Free energy of the six-state Potts ferromagnet on the square lattice

The infinite square lattice has a site at each integer (x,y). Bonds join sites that differ by (1,0) or (0,1). Each site has one of the colours a, b, c, d, e, f, and δᵢⱼ is 1 for equal colours and 0 otherwise. The Boltzmann weight has a factor 3^δᵢⱼ for each bond. Bound κ = lim Z^(1/N), where Z sums these weights on a rectangle of N sites with free boundaries. The free energy per site is −kT ln κ.

Bounds are rounded outwards (lower ones down, upper ones up), and the gaps between them come from the printed numbers.

Let λₙ and μₙ be the growth factors of Z per row on an open strip and on a cylinder, with rows of n sites. Building Z column by column instead uses a matrix S that is symmetric, because the weights are mirror symmetric. It is also positive semidefinite, by Schur's product theorem, since the matrix of weights along a bond of a row is. Rayleigh's principle for S, with half of a strip as trial vector, gives κ^(n−m) ≥ λₙ/λₘ for any m < n, and tr Sⁿ gives κⁿ ≤ μₙ (Calkin–Wilf).

Each growth factor is the top eigenvalue of a transfer matrix T. Rows equivalent under spatial symmetry or any permutation of the states form one class. Entry (i, j) sums the weights of all rows of class j that can follow one of class i.

Strip of 1, on a alone: λ₁ = 8.
Strip of 2, on aa, ab: T = [42 50; 30 54], so λ₂ = 48 + 16√6 ≈ 87.192.
Cylinder of 2, joined both ways round, on aa, ab: T = [126 50; 90 54], so μ₂ = 90 + 6√161 ≈ 166.13.
Strip of 3, on aaa, aab, aba, abc: T = [288 480 80 240; 144 480 64 272; 144 384 96 272; 108 408 68 296] maps (50, 43, 40, 39) to (47600, 41008, 38160, 37208), so 47600/50 ≤ λ₃ ≤ 37208/39. Numerically, λ₃ ≈ 953.47.
Cylinder of 3, on aaa, aab, abc: T = [864 720 240; 432 672 272; 324 612 296] maps (34, 24, 21) to (51696, 36528, 31920), so 31920/21 ≤ μ₃ ≤ 36528/24. Numerically, μ₃ ≈ 1521.0.
Cylinder of 4, on aaaa, aaab, aabb, aabc, abab, abac, abcd: T = [6966 6120 1980 4320 110 720 840; 2754 4536 1908 4512 106 752 984; 1782 3816 2268 4896 78 656 1032; 1458 3384 1836 4752 82 704 1128; 1782 3816 1404 3936 174 976 1032; 1458 3384 1476 4224 122 880 1128; 1134 2952 1548 4512 86 752 1240] maps (39, 26, 23, 21, 21, 20, 19) to (599724, 399940, 358060, 324100, 326444, 309092, 291740), so 291740/19 ≤ μ₄ ≤ 358060/23. Numerically, μ₄ ≈ 15416.

Each eigenvalue lies between a Rayleigh quotient and the largest ratio (Tv)ᵢ/vᵢ of a positive vector (Collatz–Wielandt), and what follows uses those enclosures unrounded, or the exact values. The table takes the best m, and gives the least gap so far in ln κ over the estimated entropy, Δ ≈ 1.3 per site.
n | m | κ ≥ | κ ≤ | gap/Δ | time
2 | 1 | 10.8989 | 12.8892 | 13% | 0.01 s
3 | 2 | 10.9353 | 11.5004 | 3.9% | 0.02 s
4 | 3 | 10.9428 | 11.1428 | 1.4% | 0.07 s
5 | 4 | 10.9447 | 11.0228 | 0.55% | 0.4 s
6 | 5 | 10.9452 | 10.9775 | 0.23% | 3 s
7 | 6 | 10.9454 | 10.9592 | 0.097% | 20 s

Altogether 2.3929 ≤ ln κ ≤ 2.3942. With all weights raised to the powers 1 ∓ 0.1, μ₆ gives κ ≤ 9.9964 and κ ≤ 12.3561. As ln κ is convex in that power, chords to κ ≥ 10.9454 bound its slope, the mean log weight per site: 0.90 ≤ ⟨ln w⟩ ≤ 1.22. So the entropy has 1.17 ≤ ln κ − ⟨ln w⟩ ≤ 1.50.